How small can the americium atom be?

The americium atom has 95 electrons and a fixed nucleus, with H = Σᵢ(−½∇ᵢ² − 95/rᵢ) + W (continuum, nonrelativistic, atomic units), where W sums 1/rᵢⱼ over 4465 pairs. What do bounds on energies prove about ⟨Σrᵢ⟩, ⟨Σrᵢ²⟩ and ⟨Σ1/rᵢ²⟩ in an exact ground state, of energy E?

Bounds are rounded outwards (lower ones down, upper ones up), as are the two percentages that pin ⟨Σ1/rᵢ²⟩. The gap and percentages come from the printed numbers.

The Hartree–Fock determinant [Rn] 5f⁷ 6d 7s ¹⁰D° gives E ≤ −27695. So for an observable A and any number t, a lower bound L on H + tA gives, in the ground state, t⟨A⟩ ≥ L − E ≥ L + 27695. Smearing the 95 electrons to Gaussians of width s lowers their repulsion, and their difference from a screening charge (charges q shaped like exp(−r²/a²)) has a positive Coulomb energy. Dropping that square gives Onsager's inequality W ≥ Σᵢu(rᵢ) − D, with u(r) = maxₛ[Σq erf(r/√(a² + s²))/r − 1/(√(2π)s)] and D = ΣΣqq′/√(π(a² + a′²)). That leaves independent electrons, whose lowest levels we add up. At t = 0, (q, a) = (3.9, 0.023), (15.6, 0.084), (38.9, 0.26), (34.7, 0.88) gives D ≤ 10761.86 (the unrounded sum of self-energies near 264, 1156, 2322, 546 and cross terms near 788, 656, 173, 2506, 691, 1660). At a few radii, with one term for each Gaussian and the smeared electron's self-energy last, adding the terms as rounded:

r | best s | u(r) | screened charge 95 − ru
0.01 | 0.012 | 162 + 206 + 169 + 44 − 33 = 548 | 89.5
0.03 | 0.016 | 113 + 198 + 168 + 44 − 25 = 498 | 80.1
0.1 | 0.035 | 39.0 + 137.3 + 159.6 + 44.3 − 11.4 = 368.8 | 58.1
0.3 | 0.082 | 13.0 + 52.0 + 114.2 + 42.7 − 4.9 = 217.0 | 29.9
1 | 0.29 | 3.90 + 15.60 + 38.89 + 30.30 − 1.38 = 87.31 | 7.7
3 | 1.2 | 1.30 + 5.20 + 12.96 + 11.52 − 0.33 = 30.65 | 3.1
10 | 4.2 | 0.390 + 1.559 + 3.887 + 3.467 − 0.095 = 9.208 | 2.9

Lower bounds on the filled levels of −½∇² − 95/r + u are 1s² −3979.23, 2s² −699.73, 2p⁶ −679.73, 3s² −179.77, 3p⁶ −169.44, 3d¹⁰ −149.64, 4s² −46.56, 4p⁶ −41.65, 4d¹⁰ −32.33, 4f¹⁴ −19.32, 5s² −10.31, 5p⁶ −8.32, 5d¹⁰ −4.76, 6s² −1.60, 6p⁶ −1.13, 5f⁹ −0.64, so E ≥ −17379.56 − 10761.86 ≥ −28142. That gap, 447 or 1.6% of the upper bound's size, gets divided by t, so t can't be small, while a large t distorts the atom.

The virial theorem puts the kinetic energy at T ≤ 28142. Hardy's inequality gives ⟨Σ1/rᵢ²⟩ ≤ 8T ≤ 225136. Filling oscillator shells, 2 × 1.5 + 6 × 2.5 + 12 × 3.5 + 20 × 4.5 + 30 × 5.5 + 25 × 6.5 = 477.5, gives ⟨Σrᵢ²⟩ ≥ 477.5²/2T ≥ 4. Filling hydrogenic ones gives ⟨Σ1/rᵢ⟩ ≤ 2√((2/2 + 8/8 + 18/18 + 32/32 + 35/50)T) ≤ 728, so ⟨Σrᵢ⟩ ≥ 95²/728 ≥ 12.3. Adding tA to the one-electron potential, and refitting the screening, gives, around the best t:

A | t | L | ⟨A⟩
Σ1/rᵢ² | −0.02 | −29198 | ≤ 75150
Σ1/rᵢ² | −0.05 | −31258 | ≤ 71260
Σ1/rᵢ² | −0.1 | −37997 | ≤ 103020
Σ1/rᵢ² | 0.03 | −26851 | ≥ 28133
Σ1/rᵢ² | 0.07 | −25490 | ≥ 31500
Σ1/rᵢ² | 0.15 | −23478 | ≥ 28113
Σrᵢ | 50 | −26188 | ≥ 30.1
Σrᵢ | 100 | −24549 | ≥ 31.4
Σrᵢ | 200 | −21612 | ≥ 30.4
Σrᵢ² | 50 | −26994 | ≥ 14
Σrᵢ² | 100 | −26209 | ≥ 14
Σrᵢ² | 200 | −24930 | ≥ 13

With the term 100r², (q, a) = (2.3, 0.017), (8.6, 0.056), (24.8, 0.15), (59.3, 0.41) gives D ≤ 13585.95 and, per electron, the lower bounds 1s² −3929.23, 2s² −652.58, 2p⁶ −632.48, 3s² −135.26, 3p⁶ −124.78, 3d¹⁰ −104.47, 4s² −2.73, 4p⁶ 2.19, 4d¹⁰ 11.51, 4f¹⁴ 24.33, 5s² 46.79, 5p⁶ 49.26, 5d¹⁰ 53.72, 5f¹⁴ 58.97, 5g³ 61.56, so H + tA ≥ −12622.40 − 13585.95 ≥ −26209. Hence ⟨Σrᵢ²⟩ ≥ (−26209 + 27695)/100 ≥ 14. Compared with t = 0, this filling has 5 more in 5f and 3 more in 5g, with 2 fewer in 6s and 6 fewer in 6p.

With the term 100r, (q, a) = (2.5, 0.018), (9.4, 0.058), (26.8, 0.16), (56.1, 0.42) gives D ≤ 13657.58 and, per electron, the lower bounds 1s² −3922.04, 2s² −642.88, 2p⁶ −623.15, 3s² −120.46, 3p⁶ −110.43, 3d¹⁰ −91.30, 4s² 18.19, 4p⁶ 22.98, 4d¹⁰ 31.98, 4f¹⁴ 44.20, 5s² 68.16, 5p⁶ 70.54, 5d¹⁰ 74.84, 5f¹⁴ 80.09, 5g³ 84.14, so H + tA ≥ −10890.74 − 13657.58 ≥ −24549. Hence ⟨Σrᵢ⟩ ≥ (−24549 + 27695)/100 ≥ 31.4.

The term −0.05/r² lowers the effective l of s states to √(¼ − 0.1) − ½ = −0.11. Then (q, a) = (3.6, 0.019), (15.2, 0.078), (38.9, 0.25), (35.3, 0.86) gives D ≤ 10991.49 and, per electron, the lower bounds 1s² −5167.44, 2s² −817.99, 2p⁶ −706.18, 3s² −205.67, 3p⁶ −174.35, 3d¹⁰ −150.81, 4s² −53.39, 4p⁶ −42.74, 4d¹⁰ −32.40, 4f¹⁴ −18.99, 5s² −12.15, 5p⁶ −8.57, 5d¹⁰ −4.74, 6s² −1.91, 6p⁶ −1.19, 7s² −0.64, 5f⁷ −0.60, so H + tA ≥ −20266.12 − 10991.49 ≥ −31258. Hence ⟨Σ1/rᵢ²⟩ ≤ (−31258 + 27695)/(−0.05) ≤ 71260.

For comparison, per electron in the determinant's (not canonical) orbitals:

subshell | ⟨1/r²⟩ | ⟨r⟩ | ⟨r²⟩
1s | 17873 | 0.0159 | 0.000339
2s | 2033 | 0.0665 | 0.00517
2p | 680 | 0.0560 | 0.00380
3s | 480 | 0.165 | 0.0310
3p | 161 | 0.156 | 0.0282
3d | 94.4 | 0.135 | 0.0213
4s | 132 | 0.350 | 0.138
4p | 44.2 | 0.349 | 0.138
4d | 25.0 | 0.344 | 0.135
4f | 15.5 | 0.328 | 0.125
5s | 34.6 | 0.717 | 0.573
5p | 11.3 | 0.746 | 0.623
5d | 5.60 | 0.828 | 0.777
5f | 2.14 | 1.17 | 1.64
6s | 5.82 | 1.67 | 3.13
6p | 1.69 | 1.89 | 4.03
6d | 0.409 | 3.22 | 12.5
7s | 0.406 | 5.40 | 33.1
sum over all 95 | 47989 | 59.6 | 105

So ⟨Σ1/rᵢ²⟩, of which 1s supplies 74%, is pinned between 65% and 149% of the determinant's value. The bound on ⟨Σrᵢ⟩ reaches 53% (from T alone, 21%), and that on ⟨Σrᵢ²⟩, of which 7s supplies 32%, reaches 13% (from T alone, 3.8%). Neither gets an upper bound, since for t < 0 the energy is unbounded below.